Certified correlations of the spin-½ Heisenberg distorted diamond chain

Each cell n ∈ ℤ has spins aₙ, bₙ and cₙ of length ½ (ħ = 1), and

H = Σₙ [aₙ·bₙ + cₙ·aₙ₊₁ − bₙ·cₙ + 0.75 (aₙ·cₙ + bₙ·aₙ₊₁)].

Bound the mean of O = cₙ·bₙ₊₁, averaged over n, in every ground state, and then other correlations.

Bounds, including those on probabilities, are rounded outwards (lower ones down, upper ones up). Widths and probabilities come from the printed bounds.

The spectrum of O runs from −0.75 to 0.25. A matrix-product state of bond dimension χ = 32 has energy at most U = −1.5309 per cell. A ground state of H is a trial state for H + tΣₙO, so if that operator's energy is at least L(t), then t⟨O⟩ ≥ L(t) − U.

For t = 0.5, that operator is the sum of the translates of

K = a₂·b₂ + c₁·a₂ − 0.5 b₁·c₁ − 0.5 b₂·c₂ + 0.75 a₂·c₂ + 0.75 b₁·a₂ + 0.5 c₁·b₂.

The sectors of K begin at −1.280 for total spin ½, −(5 + √329)/16 ≈ −1.4461 for 3/2 and 0.75 for 5/2. So ⟨O⟩ ≥ (−1.447 + 1.5309)/0.5 ≥ 0.167.

Averaged over translations, any state's density matrix on the consecutive sites b₁, c₁, a₂, b₂, c₂, a₃, b₃, c₃, a₄, b₄, c₄ (written b₁…c₄) has equal marginals on its first and last eight spins. Minimizing the energy over all such matrices, at round values of t picked with hindsight from the optimization below, gives:

t | L(t) | ⟨O⟩
−1 | −1.765 | ≤ 0.235
−0.5 | −1.648 | ≤ 0.235
−0.2 | −1.5783 | ≤ 0.237
0.2 | −1.4878 | ≥ 0.215
0.5 | −1.422 | ≥ 0.217
1 | −1.434 | ≥ 0.096

With t optimized for each side, and shown rounded, the interval closes as follows. Each row rests on separate certificates, which are not printed. At infinite t, H drops out, which leaves a bound on O alone, such as an end of its spectrum. Widths are fractions of the operator's spectral range.

best cluster tried of each length, by L(0) | L(0) | best t (lower, upper) | ⟨O⟩ | width | time
b₁…c₂ | −1.572 | 0.71, −∞ | 0.193 to 0.25 | 5.7% | 0.05 s
a₁…c₂ | −1.570 | 0.71, −∞ | 0.193 to 0.25 | 5.7% | 0.08 s
b₁…b₃ | −1.553 | 0.67, −13 | 0.200 to 0.25 | 5.0% | 0.1 s
a₁…b₃ | −1.547 | 0.65, −5.8 | 0.206 to 0.249 | 4.3% | 0.2 s
a₁…c₃ | −1.5380 | 0.62, −1.7 | 0.214 to 0.242 | 2.8% | 0.3 s
b₁…b₄ | −1.5337 | 0.48, −0.77 | 0.216 to 0.236 | 2.0% | 0.8 s
b₁…c₄ | −1.5327 | 0.39, −0.56 | 0.218 to 0.234 | 1.6% | 3 s

Without any U, b₁…c₄ allows −0.75 to 0.25; with U = −1.12499 (χ = 1), −0.308 to 0.25; with U = −1.434 (χ = 2), 0.079 to 0.25.

The same method bounds other means. The last two columns, from the density matrix that gives L(0) and from the trial state, are uncertified.

operator | spectral range | proved on b₁…c₄ | width | at L(0) | trial state
aₙ·bₙ | 1 | −0.423 to −0.370 | 5.3% | −0.396 | −0.396
bₙ·cₙ | 1 | 0.2443 to 0.2493 | 0.50% | 0.2474 | 0.2473
aₙ·cₙ | 1 | −0.355 to −0.302 | 5.3% | −0.328 | −0.327
cₙ·bₙ₊₁ | 1 | 0.218 to 0.234 | 1.6% | 0.226 | 0.224
aₙ·aₙ₊₁ | 1 | 0.169 to 0.196 | 2.7% | 0.182 | 0.179
bₙ·bₙ₊₁ | 1 | 0.205 to 0.224 | 1.9% | 0.215 | 0.212
aₙ·bₙ₊₁ | 1 | −0.190 to −0.140 | 5.0% | −0.165 | −0.159
bₙ·cₙ₊₁ | 1 | 0.194 to 0.216 | 2.2% | 0.206 | 0.202
aₙ·cₙ₊₁ | 1 | −0.186 to −0.132 | 5.4% | −0.158 | −0.151

These averages over n have consequences. The spins aₙ and bₙ are entangled for at least some n, as −0.37 < −0.25, the limit for separable states, and form a singlet with mean probability 62.0 to 67.3%. The spins aₙ and cₙ are entangled for at least some n, as −0.302 < −0.25, and form a singlet with mean probability 55.2 to 60.5%.